Young-diagram inequalities for the SU(5) chain of corner-sharing pentagons

For each n ∈ ℤ, the sites aₙ, bₙ, cₙ and dₙ have five states (colours), P swaps two sites, and

H = Σₙ [P(aₙ, bₙ) + P(bₙ, dₙ) + P(dₙ, aₙ₊₁) + P(aₙ, cₙ) + P(cₙ, aₙ₊₁)].

Bound the ground-state energy per cell, e, in exact rationals.

Bounds are rounded outwards (lower ones down, upper ones up). The gap and percentages come from the printed bounds.

Averaged over n, let x = ⟨P(aₙ, bₙ) + P(dₙ, aₙ₊₁)⟩/2, y = ⟨P(bₙ, dₙ)⟩ and z = ⟨P(aₙ, cₙ) + P(cₙ, aₙ₊₁)⟩/2, so that e = 2x + y + 2z. A block here is two groups of sites, with one coupling inside each and one between them. The sum P(A) of all swaps in a group equals Σ(column − row) over the boxes of its Young diagram, which has at most five rows and is written by row lengths. The swaps across are P(A; B) = P(A ∪ B) − P(A) − P(B), and α⊗β → γ gives the diagrams of A, B and A ∪ B. A block's lowest level, averaged over its images under the lattice's symmetries, is a linear inequality on the means, and a linear program combines these.

Single bonds give x ≥ −1, y ≥ −1 and z ≥ −1, so e ≥ −2 − 1 − 2 = −5. Such blocks of three, four, five or six gain nothing in x, y and z alone.

Bring in the uncoupled p = ⟨P(aₙ, dₙ) + P(bₙ, aₙ₊₁)⟩/2, which must cancel in the end:
- 2P(a₁, d₁; b₁) − P(a₁, d₁) is least for [11]⊗[1] → [111], at 2(−3 + 1) − (−1) = −3, tied with [2]⊗[1] → [21], so 2x + 2y − p ≥ −3.
- P(b₁, c₁, d₁, b₂, c₂; a₂) is least for [2111]⊗[1] → [21111], at −9 + 5 = −4, so 2x + 2z + p ≥ −4.
Then e = (1/2)(2x + 2y − p) + (1/2)(2x + 2z + p) + z ≥ −3/2 − 2 − 1 = −9/2 = −4.5. An optimal point is x = −3/4, y = −1, z = −1, p = −1/2.

Bring in the uncoupled q = ⟨P(aₙ, aₙ₊₁)⟩, which must cancel in the end:
- P(a₁, c₁, d₁, b₂, c₂; a₂) is least for [2111]⊗[1] → [21111], at −9 + 5 = −4, so 2x + 2z + q ≥ −4.
- 2P(a₁, a₂; c₁) − P(a₁, a₂) is least for [11]⊗[1] → [111], at 2(−3 + 1) − (−1) = −3, tied with [2]⊗[1] → [21], so 4z − q ≥ −3.
Then e = (2/5)(2x + 2y − p) + (2/5)(2x + 2z + p) + (1/5)(2x + 2z + q) + (1/5)y + (1/5)(4z − q) ≥ −6/5 − 8/5 − 4/5 − 1/5 − 3/5 = −22/5 = −4.4. An optimal point is x = −4/5, y = −1, z = −9/10, p = −3/5, q = −3/5.

All two-group blocks of up to six among seven consecutive sites (ordered a₁, b₁, c₁, d₁, a₂, …), with 15 unknowns, give e ≥ −4.3216 from 10 inequalities, a separate certificate that is not printed. The uncoupled p and q were picked with hindsight, by trying subsets of the means in this program's certificate.

From above, take products of antisymmetrized blocks. A swap is −1 inside one, and between blocks its mean is the chance of equal colours. Periods of 1, 2 and 3 cells were searched.
- Single sites, repeated every cell: give colour 1 to a₁, colour 2 to b₁, c₁ and colour 3 to d₁. Then x = 0, y = 0 and z = 0, so e ≤ 0.
- Pairs, repeated every two cells: antisymmetrize a₁c₁ in colours {1, 2}, b₁d₁ in colours {3, 4}, a₂c₂ in colours {3, 5} and b₂d₂ in colours {1, 4}. Then x = (2×0 + 2×1/4)/4 = 1/8, y = −1 and z = (−2×1 + 2×0)/4 = −1/2, so e ≤ −7/4 = −1.75.
- Up to five sites, repeated every three cells: antisymmetrize a₁b₁c₁d₁a₂ in a singlet, b₂d₂ in colours {1, 2} and c₂a₃b₃c₃d₃ in a singlet. Then x = (−3×1 + 3×1/5)/6 = −2/5, y = −1 and z = (−4×1 + 2×1/5)/6 = −3/5, so e ≤ −3.

Numerically, weighted clusters of 7 sites certify e ≥ −4.074 (0.1 s for the best cluster tried), and a matrix-product state of bond dimension 32 certifies e ≤ −3.478 (19 s). The gap between the rational bounds −4.3216 (from all two-group blocks) and −3 is 1.322, about 30% of the best upper bound's depth below the infinite-temperature energy of 1.

The matrix-product state has x = −0.668, y = −0.870, z = −0.636, p = −0.299 and q = 0.042 (uncertified).